A Delsarte–Yudin test of orthogonal simplices with 2, 2, 2 and 3 vertices as a ground state of 1/r on S⁴

N = 9 classical particles lie on the unit sphere in ℝ⁵, and r is the chord between two. The energy E sums 1/r over all 36 pairs, and E₀ is its minimum. The candidate is the vertices of regular simplices of 2, 2, 2 and 3 points, centred at 0 in mutually orthogonal subspaces.

Bounds are rounded outwards (lower ones down, upper ones up). Unlike other decimals, differences from a bound (also as percentages) use its printed value.

The simplices contain 3 pairs with inner product −1 and 3 pairs with inner product −1/2, and the other 30 pairs are orthogonal.

With t = x·y = 1 − r²/2, a pair has f(t) = 1/(2 − 2t)^(1/2). The zonal polynomials of S⁴ are P₁ = t, P₂ = (5t² − 1)/4, P₃ = (7t³ − 3t)/4, P₄ = (21t⁴ − 14t² + 1)/8, … Decimals are calculated from unrounded values, and then rounded.
t | partners n (mean) | f | P₂ | P₃ | P₄
−1 | 2/3 | 0.5 | 1 | −1 | 1
−1/2 | 2/3 | 0.57735027 | 1/16 | 5/32 | −19/128
0 | 20/3 | 0.70710678 | −1/4 | 0 | 1/8
So E/N = ½ Σ n f = 2.7161394. The candidate's structure factors S_k = 1 + Σ n P_k are S₁ = 0, S₂ = 1/24, S₃ = 7/16, S₄ = 461/192, so it's a 1-design. Any configuration's S_k are sums of squares, and for h = Σ c_k P_k,
2E/N = 9c₀ − h(1) + Σ n (f − h) + Σ_(k≥1) c_k S_k.
A bound needs h ≤ f and c₁, c₂, … ≥ 0.

Interpolating f at its own −1, −1/2, −1/2, 0, 0 gives Newton coefficients 0.5, 0.15470054, 0.075499103, 0.058626766, 0.049282964, and h = 0.7622023 + 0.42092169 P₁ + 0.22976932 P₂ + 0.089824396 P₃ + 0.018774462 P₄. It proves E₀/N ≥ 2.66916, and misses the candidate by (c₂S₂ + c₃S₃ + c₄S₄)/2 ≈ 0.0470.

In an ideal 2-design, the 8 partners would have Σt = −1, Σt² = 4/5. Radau quadrature puts them at −1 and the root of 35t + 1, with weights 0.79, 7.21. The divided differences of f at −1, −1/35, −1/35 are
order 0: 0.5, 0.69721669, 0.69721669
order 1: 0.20301718, 0.33892478
order 2: 0.13990488
Newton's products expand as
t + 1 = 1 + P₁
(t + 1)(t + 1/35) = 8/35 + (36/35) P₁ + (4/5) P₂
So h = 0.73499544 + 0.34691934 P₁ + 0.11192391 P₂. The slack f − h = (t + 1)(t + 1/35)² f⁽³⁾(ξ)/6 is nonnegative, like every derivative of f. Hence E₀/N ≥ (9c₀ − h(1))/2 ≈ (9 × 0.73499544 − 1.1938387)/2, and
2.71056 ≤ E₀/N ≤ 2.71614.

These bounds differ by 0.00558, which is 1.2% of the 0.484 saved over random positions. Of the slack, 52.7% comes from t = −1/2, 5.5% from t = 0 and 41.8% from S₂. The best of 100 numerical descents has the candidate's energy, to 0.01% of the gap, so its optimality is left open here.

Lower degrees give 2.666 (degree 1, contacts at −0.125).